Certifying the spin gap of a C₉H₇ cation with two triangles in the Pariser–Parr–Pople model

The neutral parent is C₉H₇, with the SMILES [CH2]C=CC1=CC1=C1C=C1. Its nine carbons, numbered in that order, have one π orbital each, and the 10 bonds are 1–2–…–9, 4–6 and 7–9. The Hamiltonian is H = −t Σ hᵢⱼ + U Σ nᵢ↑nᵢ↓ + Σ Vᵢⱼ(nᵢ − 1)(nⱼ − 1), where hᵢⱼ = Σσ (c†ᵢσ cⱼσ + h.c.) hops along a bond. Here t = 2.4 eV and U = 11.26 eV. The geometry is idealized as flat, with bonds of 1.4 Å, regular rings, radial bonds from the rings and 120° angles in the chains; 1–2–3–4, 2–3–4–6 and 4–6–7–8 are trans. The last sum has each pair of atoms once. At r Å apart, Vᵢⱼ is Ohno's form U/√(1 + (Ur/14.4)²) rounded to 0.01 eV, which at the shortest distances gives 7.59 eV at 1.40 Å, 5.25 eV at 2.425 Å and 4.81 eV at 2.705 Å.

For eight π electrons in this finite lattice model, E(S) is the lowest energy with total spin S. Which spin lies lowest, and by how much?

Bounds are rounded outwards (lower ones down, upper ones up). Gaps and percentages come from the rounded numbers.

The Hückel levels are −5.9865, −4.5600, −3.2254, −0.5243, 1.1468, 2.4000 (twice), 3.8583 and 4.4909 eV, so eight free electrons close a shell below a gap of 1.6711 eV. Atom by atom, the frontier orbitals are (0.61, 0.13, −0.58, −0.26, 0.22, 0.31, 0.11, −0.14, −0.14) at −0.5243 eV and (0.22, −0.10, −0.17, 0.18, 0.50, −0.42, −0.48, 0.33, 0.33) at 1.1468 eV. The table has the first four of the five possible spins.

S | multiplets | free electrons | E(S) ≤ (Lanczos vector)
0 | 5,292 | −28.59 | −22.669
1 | 7,560 | −26.92 | −22.178
2 | 2,700 | −21.30 | −17.776
3 | 315 | −14.34 | −12.155

The trial states suggest Δ = E(1) − E(0) ≈ 0.491 eV, but a positive lower bound on Δ needs a lower bound on E(1) above −22.669 eV. We minimize ⟨H⟩ over moments for which ⟨A†B⟩ is a positive semidefinite matrix, and verify the dual solution in interval arithmetic. The sector enters as ⟨A†Z⟩ = 0 for Z = Σnᵢ − 8 and the total Sᶻ − S and S⁺, which annihilate a multiplet's top state. Rung 0 draws A and B from 1, cᵢσ, nᵢ, nᵢ↑nᵢ↓, cᵢ↑cᵢ↓ and the spins Sᵢ, and each later rung adds a family, all together with adjoints, spin-rotated images and i ↔ j.

rung | added | moments | seconds | E(0) ≥ | E(1) ≥ | Δ ≥ | Δ ≤
0 | – | 270 and 495 | 0.3 | −29.332 | −28.497 | −5.828 | 7.154
1 | nᵢ↓cᵢ↑ on the 9 atoms | 378 and 711 | 0.5 | −25.971 | −24.974 | −2.305 | 3.793
2 | c†ᵢσ cⱼσ′ and cᵢσ cⱼσ′ on the 10 bonds | 868 and 2033 | 6.4 | −23.604 | −22.633 | 0.036 | 1.426
3 | Sᶻᵢcⱼ↑ + S⁻ᵢcⱼ↓ on the 10 bonds | 1266 and 2841 | 12 | −23.377 | −22.566 | 0.103 | 1.199
4 | nᵢcⱼ↑ on the 10 bonds | 1916 and 4161 | 32 | −23.137 | −22.428 | 0.241 | 0.959

Rung 2 is the first to prove Δ > 0, and the last bracket is 146% as wide as the expected gap. For the other spins, rung 1 without the condition on S⁺ gives E(S) ≥ −20.630 eV for all S ≥ 2. So the ground state is a singlet, and these bounds put every other spin at least 0.241 eV higher. The differences of each rung's two lower bounds, 0.997, 0.971, 0.811 and 0.709 eV from rung 1 on, are only estimates. At rung 2, a rotation-invariant mixture with only ⟨S²⟩ ≥ 2 has 868 moments and gives E(1) ≥ −23.462 eV, a loss of 0.829 eV. Keeping Sᶻ = 1 but dropping the condition on S⁺ gives −22.641 eV, a loss of 0.008 eV.

Some uncertified moments at rung 4, beside the trial states', are:

moment | S = 0, optimum | S = 0, trial | S = 1, optimum | S = 1, trial
⟨Sᶻ₁⟩ | 0.000 | 0.000 | 0.249 | 0.254
⟨Sᶻ₂⟩ | 0.000 | 0.000 | −0.028 | −0.045
⟨Sᶻ₃⟩ | 0.000 | 0.000 | 0.189 | 0.207
⟨Sᶻ₄⟩ | 0.000 | 0.000 | 0.040 | 0.030
⟨Sᶻ₅⟩ | 0.000 | 0.000 | 0.165 | 0.172
⟨Sᶻ₆⟩ | 0.000 | 0.000 | 0.106 | 0.104
⟨Sᶻ₇⟩ | 0.000 | 0.000 | 0.142 | 0.149
⟨Sᶻ₈⟩ | 0.000 | 0.000 | 0.067 | 0.063
⟨h₁₂⟩ | 1.488 | 1.563 | 1.328 | 1.359
⟨h₂₃⟩ | 1.073 | 0.987 | 1.223 | 1.216
⟨h₃₄⟩ | 1.207 | 1.244 | 0.927 | 0.883
⟨h₄₅⟩ | 1.142 | 1.153 | 1.194 | 1.238
⟨h₄₆⟩ | 0.581 | 0.534 | 0.894 | 0.936
⟨h₅₆⟩ | 1.217 | 1.260 | 0.949 | 0.935
⟨h₆₇⟩ | 1.096 | 1.087 | 1.041 | 1.039
⟨h₇₈⟩ | 0.904 | 0.931 | 0.872 | 0.870
electrons per orbital at −3.2254 | 1.930 | 1.942 | 1.920 | 1.936
electrons per orbital at −0.5243 | 1.417 | 1.473 | 1.015 | 1.006
electrons per orbital at 1.1468 | 0.531 | 0.478 | 0.943 | 0.979
electrons per orbital at 2.4000 | 0.060 | 0.050 | 0.063 | 0.042

For the plain Hubbard model on the same graph, in units of t, the first rungs give these lower bounds on Δ.

model | E(0) ≤ | E(1) ≤ | difference | rung 1 | rung 2
Hubbard, U = 1t | −10.183 | −9.704 | 0.479 | 0.382 | 0.431
Hubbard, U = 2t | −8.775 | −8.460 | 0.315 | −0.002 | 0.166
Hubbard, U = 4t | −6.847 | −6.706 | 0.141 | −0.615 | −0.211